Weighted Anderson clusters for the spin-(½, ½, 3/2) Heisenberg chain of edge-sharing pentagons

Each cell n ∈ ℤ has spins aₙ, bₙ and cₙ of lengths ½, ½ and 3/2 (ħ = 1), and

H = Σₙ [aₙ·bₙ₊₁ + bₙ·cₙ + cₙ·aₙ₊₁ + aₙ·bₙ].

Bound the ground-state energy per cell, e, by sharing each coupling among its copies in a finite cluster, equally and then optimally.

Gaps come from the printed, rounded bounds.

If the translates of K add up to H, then e is at least K's lowest level. All bounds are verified and rounded outwards. On the consecutive sites a₁, b₁, c₁, a₂, b₂ (written a₁…b₂), equal shares give

K = a₁·b₂ + b₁·c₁ + c₁·a₂ + (1/2) (a₁·b₁ + a₂·b₂).

For total spin ½, with a₁ + b₁, a₁ + b₁ + c₁ and a₁ + b₁ + c₁ + a₂ of lengths (1, ½, 0), (1, ½, 1), (0, 3/2, 1) or (1, 3/2, 1), the matrix is [[−19/8, 5√3/24, 1/4, −√15/12], [5√3/24, −19/24, −√3/12, 5√5/12], [1/4, −√3/12, −3/2, √15/3], [−√15/12, 5√5/12, √15/3, −4/3]]. The sectors of K begin at −(6 + 5√2)/4 ≈ −3.268 for total spin ½ (4 multiplets), −2.420 for 3/2 (6), −0.673 for 5/2 (4) and 2 for 7/2 (1). So e ≥ −3.268.

On a₁…c₂, equal shares give

K = a₁·b₂ + (1/2) (b₁·c₁ + b₂·c₂ + a₁·b₁ + a₂·b₂) + c₁·a₂.

The lowest sectors of K begin at −2.503 for total spin 0 (6 multiplets), −2.885 for 1 (14), −2.909 for 2 (15) and −1.908 for 3 (11). So e ≥ −2.909.

The lowest multiplet has ⟨b₁·c₁⟩ = −1.20 and ⟨b₂·c₂⟩ = −0.92; ⟨a₁·b₁⟩ = −0.19 and ⟨a₂·b₂⟩ = 0.01. To first order, moving part of a positive coupling to a copy with a higher mean raises the level. Optimizing and rounding gives

K = a₁·b₂ + 0.2 b₁·c₁ + 0.8 b₂·c₂ + c₁·a₂ + 0.4 a₁·b₁ + 0.6 a₂·b₂.

The lowest sectors of K begin at −2.734 for total spin 0, −2.8421 for 1, −2.8425 for 2 and −2.314 for 3. So e ≥ −2.843. This cluster's −2.841 in the table below uses the shares before rounding.

Matrix-product states of bond dimension χ give e ≤ −2.577 (χ = 2), −2.629 (χ = 4), −2.649 (χ = 8), −2.661 (χ = 16), −2.666 (χ = 32) and −2.667 (χ = 48). For 9 of the 15 clusters tried, picked by their results, the table has the lower bound with equal shares, that level's total spin, and the bound with optimized shares. A gap is the distance to −2.667 as a fraction of |e| ≈ 2.667.

cluster | spins | states | equal shares | total spin | gap | optimized | gap | time
a₁…b₂ | 5 | 64 | −3.268 | ½ | 23% | −3.268 | 23% | 0.01 s
a₁…c₂ | 6 | 256 | −2.909 | 2 | 9.1% | −2.841 | 6.5% | 0.04 s
a₁…a₃ | 7 | 512 | −2.902 | 3/2 | 8.8% | −2.825 | 5.9% | 0.06 s
b₁…b₃ | 7 | 512 | −2.902 | 3/2 | 8.8% | −2.825 | 5.9% | 0.06 s
c₁…c₃ | 7 | 1024 | −2.793 | ½ | 4.7% | −2.764 | 3.6% | 0.05 s
a₁…b₃ | 8 | 1024 | −2.815 | 2 | 5.5% | −2.730 | 2.4% | 0.1 s
a₁…c₃ | 9 | 4096 | −2.809 | ½ | 5.3% | −2.720 | 2.0% | 0.3 s
c₁…c₄ | 10 | 16384 | −2.745 | 1 | 2.9% | −2.714 | 1.8% | 1 s
a₁…b₄ | 11 | 16384 | −2.758 | 3/2 | 3.4% | −2.705 | 1.4% | 2 s

So −2.705 ≤ e ≤ −2.667. The lower bound comes from the row a₁…b₄, whose shares are listed below. Optimized, a₁…b₃ already beats the −2.745 of ten spins with equal shares. The cluster a₁…a₃, which cuts a₀·b₁, c₀·a₁ on the left and a₂·b₃, a₃·b₄, a₃·b₃ on the right, leaves an optimized gap of 0.158, which is 1.6 times the 0.097 of c₁…c₃, which cuts a₁·b₂, b₁·c₁ on the left and a₃·b₄, c₃·a₄ on the right. On a₁…b₃ optimizing gains 0.085. With the rest kept equal, reweighting aₙ·bₙ₊₁ alone recovers under 0.1% of the unrounded gain; bₙ·cₙ alone, 4%; cₙ·aₙ₊₁ alone, 4%; aₙ·bₙ alone, 55% (separate gains need not add up).

On a₁…b₄, the rounded shares below, listed from left to right, prove e ≥ −2.705. At the optimum, some state of the lowest level gives all copies of a term one mean. The means are uncertified.

term | copies' means at equal shares | new shares | common mean at the optimum | trial state
aₙ·bₙ₊₁ | −0.32, −0.21, −0.32 | 0.24, 0.52, 0.24 | −0.219 | −0.174
bₙ·cₙ | −1.20, −1.13, −1.21 | 0.04, 0.49, 0.47 | −1.192 | −1.195
cₙ·aₙ₊₁ | −1.21, −1.13, −1.20 | 0.47, 0.49, 0.04 | −1.192 | −1.195
aₙ·bₙ | −0.18, −0.05, −0.05, −0.18 | 0.05, 0.45, 0.45, 0.05 | −0.100 | −0.104

Periodic rings have the uncertified energies per cell −2.6687 for 3 cells (inside [−2.705, −2.667]) and −2.7015 for 4 (inside).

With coupling J on aₙ·bₙ, the cluster a₁…c₂ has these rounded best shares. The upper bounds use χ ≤ 16.

J | equal-share bound | shares of bₙ·cₙ | aₙ·bₙ | e ≥ | e ≤
0.25 | −2.867 | 0.1, 0.9 | 0.1, 0.15 | −2.770 | −2.613
0.5 | −2.875 | 0.1, 0.9 | 0.2, 0.3 | −2.787 | −2.622
1.5 | −2.968 | 0.25, 0.75 | 0.5, 1 | −2.921 | −2.732
2 | −3.060 | 0.45, 0.55 | 0.75, 1.25 | −3.020 | −2.853